Moment hierarchy for the spin-1/2 XXZ model in a field on the kagome lattice with bonds across the hexagons, J = (1, 0.5), Δ = 0.5, h = 2.5

Spins 1/2 with Pauli matrices X, Y, Z sit on the infinite kagome lattice with bonds across the hexagons. Its 2D cell has three sites (A1 to A3), and A2(0,1) is A2 shifted by (0,1) cells. Each cell's nine bonds form two symmetry classes:
class 1, J₁ = 1: A1–A2, A1–A2(0,1), A1–A3, A1–A3(−1,1), A2–A3, A2–A3(−1,0) (making a connected net)
class 2, J₂ = 0.5: A1–A1(1,0), A2–A2(1,−1), A3–A3(0,1) (diameters of the hexagons, making chains)
H = Σ J (XᵢXⱼ + YᵢYⱼ + Δ ZᵢZⱼ) − h Σ Zᵢ counts each bond once, with Δ = 0.5 and h = 2.5. Bound the ground-state energy per site, e.

Bounds and proved ranges are rounded outwards (lower ends down, upper ends up). Gaps and percentages come from the printed numbers.

Let t₁, t₂ be the means of ⟨XX + YY⟩ over each class, z₁, z₂ those of ⟨ZZ⟩ over each class and m that of ⟨Z⟩ over the sites. Then e = 2t₁ + 0.5 t₂ + z₁ + 0.25 z₂ − 2.5 m. Averaged over spin rotations about z, a bond has ⟨XX⟩ = ⟨YY⟩ = t/2. Let each bond take the field 0.5 |J| from each end. One bond splits into blocks with ZZ = −1 and 1, with levels −2.5, 1.5, −0.5, 1.5 in class 1; −1.25, 0.75, −0.25, 0.75 in class 2. Term by term, e ≥ −2 × 2.5 − 1.25 = −6.2500.

Any state bounds e from above. These repeat a unit along the given cell vectors, perhaps with commuting or disjoint gates on top, so that interval arithmetic can evaluate them on the infinite lattice.
optimized unit | repeated by | e ≤
twelve unentangled spins | (2,0) (0,2) | −2.0355
twelve spins with 36 commuting gates exp(−iθSᶻSᶻ), one a bond, in local axes | (2,0) (0,2) | −2.1927
one 12-site cluster | (2,0) (0,2) | −2.1617
one 12-site cluster joined by three 4-site gates | (2,0) (0,2) | −2.2056

The matrix ⟨P†Q⟩ over any list of operators is positive semidefinite in every state. A ground state averaged over symmetries keeps its energy, so entries can be equated under translations and 12 point operations, and many vanish or coincide by spin symmetries and time reversal. Optimizing over the remaining entries, or moments, is a semidefinite program, whose dual certificate is verified in interval arithmetic. The list is centred on A1, with 1 included, and reach is the sum of an operator's sites' distances from the centre, in bonds. For example, with A1, A2, A1(1,0), A3 as sites 0 to 3, the matrix's real part includes
P \ Q | X₀ | X₁ | X₂ | iZ₀Y₂ | iZ₀Y₃
X₀ | 1 | (1/2)t₁ | (1/2)t₂ | (1/2)t₂ | (1/2)t₁
X₁ | (1/2)t₁ | 1 | ⟨X₁X₂⟩ | 0 | 0
X₂ | (1/2)t₂ | ⟨X₁X₂⟩ | 1 | −z₂ | 0
iZ₀Y₂ | (1/2)t₂ | 0 | −z₂ | 1 | ⟨Y₂Y₃⟩
iZ₀Y₃ | (1/2)t₁ | 0 | 0 | ⟨Y₂Y₃⟩ | 1

rung | operators added (how many) | moments | e ≥ | relative gap to −2.2056 | uncertified t₁, t₂, z₁, z₂, m | seconds
1 | X, Y, Z to reach 1 (21); H's own bond strings to reach 1 (18) | 27 | −2.7972 | 27% | −0.66, −0.97, −0.17, −0.20, 0.30 | <0.1
2 | X, Y, Z to reach 2 (75); H's own bond strings to reach 2 (24) | 111 | −2.7447 | 24% | −0.59, −0.96, −0.17, −0.31, 0.34 | <0.1
3 | other Pauli strings on bonds to reach 2 (48) | 170 | −2.5689 | 16% | −0.56, −0.79, −0.12, −0.16, 0.36 | 0.1
4 | products of spins two steps apart to reach 2 (279) | 990 | −2.4829 | 13% | −0.55, −0.81, −0.11, −0.11, 0.34 | 2
5 | other Pauli strings on bonds to reach 3 (204); three-spin products to reach 2 (405) | 2859 | −2.4218 | 9.8% | −0.52, −0.78, −0.07, −0.07, 0.36 | 29
Three-spin products live on connected triples.

Starting from rung 4's −2.4829, each group of operators is either dropped or extended by one shell, and the extensions' gains were used to choose rung 5:
operators | e ≥ if dropped | next reach (how many) | moments | e ≥ if extended
X, Y, Z | −2.5370 | 3 (159) | 1514 | −2.4753
H's own bond strings | −2.5217 | 3 (102) | 1600 | −2.4640
other Pauli strings on bonds | −2.5002 | 3 (204) | 1703 | −2.4538
products of spins two steps apart | −2.5689 | 3 (567) | 2340 | −2.4580
three-spin products | absent | 2 (405) | 1124 | −2.4533
Dropping products of spins two steps apart costs most, 0.086 or 31% of that rung's gap. Of the extensions that were run, that of three-spin products gains most, 0.0296 or 11% of that rung's gap. Adding other Pauli strings on bonds gained 0.1758 at first, but only 0.0173 of that is lost by dropping them now.

Rung 5 raises the −6.2500 found by hand to −2.4218, with a separate certificate that isn't printed. So −2.4218 ≤ e ≤ −2.2056, which is 0.1701 to 0.3863 below the unentangled state's −2.0355. Diagonalizing 15 sites with periods (2,−3) (1,1) gives an uncertified −2.2111. Minimizing and maximizing a mean under rung 4 and e ≤ −2.2056 bounds it too.
symmetry-averaged mean | rung 5, uncertified | best trial state | proved range
t₁ | −0.516 | −0.448 | −0.644 to −0.321
t₂ | −0.783 | −0.698 | −1.229 to 0.061
z₁ | −0.075 | 0.033 | not run
z₂ | −0.072 | 0.148 | not run
m | 0.362 | 0.412 | 0.065 to 0.636
XX on A1–A2(1,0) (2 steps) | 0.189 | not run | −0.004 to 0.438
XX on A1–A1(0,1) (2 steps) | 0.013 | not run | −0.235 to 0.243
XX on A1–A2(0,−1) (3 steps) | −0.156 | not run | −0.427 to 0.560
XX on A1–A1(1,1) (3 steps) | 0.019 | not run | not run
XX on A1–A1(0,2) (4 steps) | 0.358 | not run | not run

At other values of h, rung 4 and a state with commuting gates, its repeating unit and angles chosen afresh for each row, give these bounds, beside some of the rung's uncertified means:
h | e ≥ | e ≤ | relative gap | m | XX on A1–A2(1,0)
1 | −2.1262 | −1.7711 | 20% | 0.14 | 0.20
1.5 | −2.2118 | −1.8704 | 18% | 0.21 | 0.20
2 | −2.3308 | −2.0106 | 16% | 0.27 | 0.20
3 | −2.6704 | −2.4178 | 10% | 0.41 | 0.20
3.5 | −2.8973 | −2.6872 | 7.8% | 0.50 | 0.19
4.5 | −3.4791 | −3.3582 | 3.6% | 0.67 | 0.15